Closed walks for free fermions on an infinite decorated chain of three sites per cell

Each site has one fermion mode, and the number of particles is free. H is the sum of h over all shifts of the site numbers by multiples of 3. Enclose the ground-state energy per cell, e₀, for
  (a) h = (−2c₁†c₃ − c₁†c₅ − c₂†c₃ − c₂†c₄ − 2c₃†c₅ + h.c.) − c₁†c₁ − c₂†c₂ − c₃†c₃
  (b) h = (−2c₁†c₃ − c₁†c₅ − 2c₂†c₃ − 2c₂†c₄ − c₃†c₅ + h.c.)
  (c) h = (−c₁†c₃ − 2c₁†c₅ − c₂†c₃ − 2c₂†c₄ − c₃†c₅ + h.c.)

Bounds, including intermediate ones, are rounded outwards (lower ones down, upper ones up). Percentages come from the rounded numbers as printed.

(a) Let T be the one-particle matrix, with traces per cell. Filling its negative levels gives e₀ = (tr T − S)/2, with S = tr |T|. S is bounded through the traces of powers of T, which are sums over closed walks. Here tr T = −3. Applied to each site's unit vector, T, T² and T³ give the nonzero amplitudes (with × marking repeats)
  site 1: {−2, −1 ×3}, {1 ×4, 2 ×3, 6 ×2, 7}, {−34, −27 ×2, −15, −10, −8, −7 ×4, −4 ×2, −2 ×3, −1 ×2}
  site 2: {−2, −1 ×4}, {1 ×2, 2 ×6, 6 ×2, 8}, {−36, −30, −27, −18, −15, −10 ×4, −7 ×2, −5, −2 ×3, −1 ×3}
  site 3: {−2 ×2, −1 ×2}, {1 ×2, 2 ×5, 6 ×2, 10}, {−36 ×2, −34, −18, −10 ×3, −8, −7 ×2, −5, −4 ×2, −2 ×2, −1}
Their squared norms add up to tr T² = 7 + 8 + 10 = 25, tr T⁴ = 137 + 162 + 194 = 493 and tr T⁶ = 3245 + 4012 + 4600 = 11857. By Hölder's inequality, √((tr T²)³/tr T⁴) ≤ S ≤ √(n tr T²) for n sites. That is √(25³/493) ≤ S ≤ √(3·25), or 5.6297 ≤ S ≤ 8.6603.

By the rows' sums of absolute values, every level has a size x between 0 and 6. Sum over the levels a polynomial that is nonnegative there, and whose only odd power is x:
  (x − 2)²(6 − x)(x + 10) = −x⁴ + 72x² − 256x + 240, so S ≤ (−493 + 72·25 + 240·3)/256 = 2027/256 ≤ 7.9180
  (x² − 7x + 9)²(x² + 14x + 58) = x⁶ − 71x⁴ + 2203x² − 6174x + 4698, so S ≤ (11857 − 71·493 + 2203·25 + 4698·3)/6174 ≤ 7.4544
  x(x − 4)²(6 − x)(7x² + 98x + 400) = −7x⁶ + 524x⁴ − 16192x² + 38400x, so S ≥ (7·11857 − 524·493 + 16192·25)/38400 ≥ 5.9757
Finally, e₀ = (−3 − S)/2.

Hence −5.2272 ≤ e₀ ≤ −4.4878, a gap of 25% of the upper bound's depth below the spectrum's mean (at −3/2). A grid of wavevectors gives −4.984 (uncertified).

(b) Here tr T = 0. Applied to each site's unit vector, T, T² and T³ give the nonzero amplitudes
  site 1: {−2 ×2, −1}, {1, 2 ×5, 4 ×2, 9}, {−30, −28, −18, −12 ×2, −6, −4 ×9, −2 ×2}
  site 2: {−2 ×2, −1 ×2}, {2 ×6, 4 ×2, 10}, {−30 ×2, −18 ×2, −12 ×2, −6 ×3, −4 ×6, −2 ×3}
  site 3: {−2 ×2, −1}, {1, 2 ×5, 4 ×2, 9}, {−30, −28, −18, −12 ×2, −6 ×2, −4 ×8, −2}
So tr T² = 9 + 10 + 9 = 28, tr T⁴ = 134 + 156 + 134 = 424 and tr T⁶ = 2484 + 2952 + 2500 = 7936. By Hölder's inequality, √(28³/424) ≤ S ≤ √(3·28), or 7.1953 ≤ S ≤ 9.1652.

Now x ≤ 6:
  (2x − 5)²(6 − x)(x + 11) = −4x⁴ + 339x² − 1445x + 1650, so S ≤ (−4·424 + 339·28 + 1650·3)/1445 ≤ 8.8208
  (x² − 7x + 11)²(x² + 14x + 60) = x⁶ − 65x⁴ + 2225x² − 7546x + 7260, so S ≤ (7936 − 65·424 + 2225·28 + 7260·3)/7546 = 4604/539 ≤ 8.5418
Finally, e₀ = −S/2.

Hence −4.2709 ≤ e₀ ≤ −3.5976, a gap of 19% of the upper bound's depth below the spectrum's mean (at 0). A grid of wavevectors gives −4.134.

(c) Here tr T = 0. Applied to each site's unit vector, T, T² and T³ give the nonzero amplitudes
  site 1: {−2 ×2, −1}, {1 ×2, 2 ×4, 4 ×2, 9}, {−30 ×2, −11, −8 ×2, −4 ×6, −2 ×4, −1 ×2}
  site 2: {−2 ×2, −1 ×2}, {1 ×4, 2 ×2, 4 ×2, 10}, {−30 ×2, −12 ×2, −8 ×2, −5 ×2, −4 ×6, −2 ×4}
  site 3: {−1 ×3}, {1 ×2, 2 ×6, 3}, {−12 ×2, −11, −5 ×2, −4 ×7, −2 ×2, −1 ×2}
So tr T² = 9 + 10 + 3 = 22, tr T⁴ = 131 + 144 + 35 = 310 and tr T⁶ = 2163 + 2378 + 581 = 5122. By Hölder's inequality, √(22³/310) ≤ S ≤ √(3·22), or 5.8607 ≤ S ≤ 8.1241.

Now x ≤ 6:
  (2x − 5)²(6 − x)(x + 11) = −4x⁴ + 339x² − 1445x + 1650, so S ≤ (−4·310 + 339·22 + 1650·3)/1445 ≤ 7.7288
  (x² − 6x + 7)²(x² + 12x + 43) = x⁶ − 51x⁴ + 1191x² − 3024x + 2107, so S ≤ (5122 − 51·310 + 1191·22 + 2107·3)/3024 ≤ 7.2206
Finally, e₀ = −S/2.

Hence −3.6103 ≤ e₀ ≤ −2.9303, a gap of 23% of the upper bound's depth below the spectrum's mean (at 0). A grid of wavevectors gives −3.373.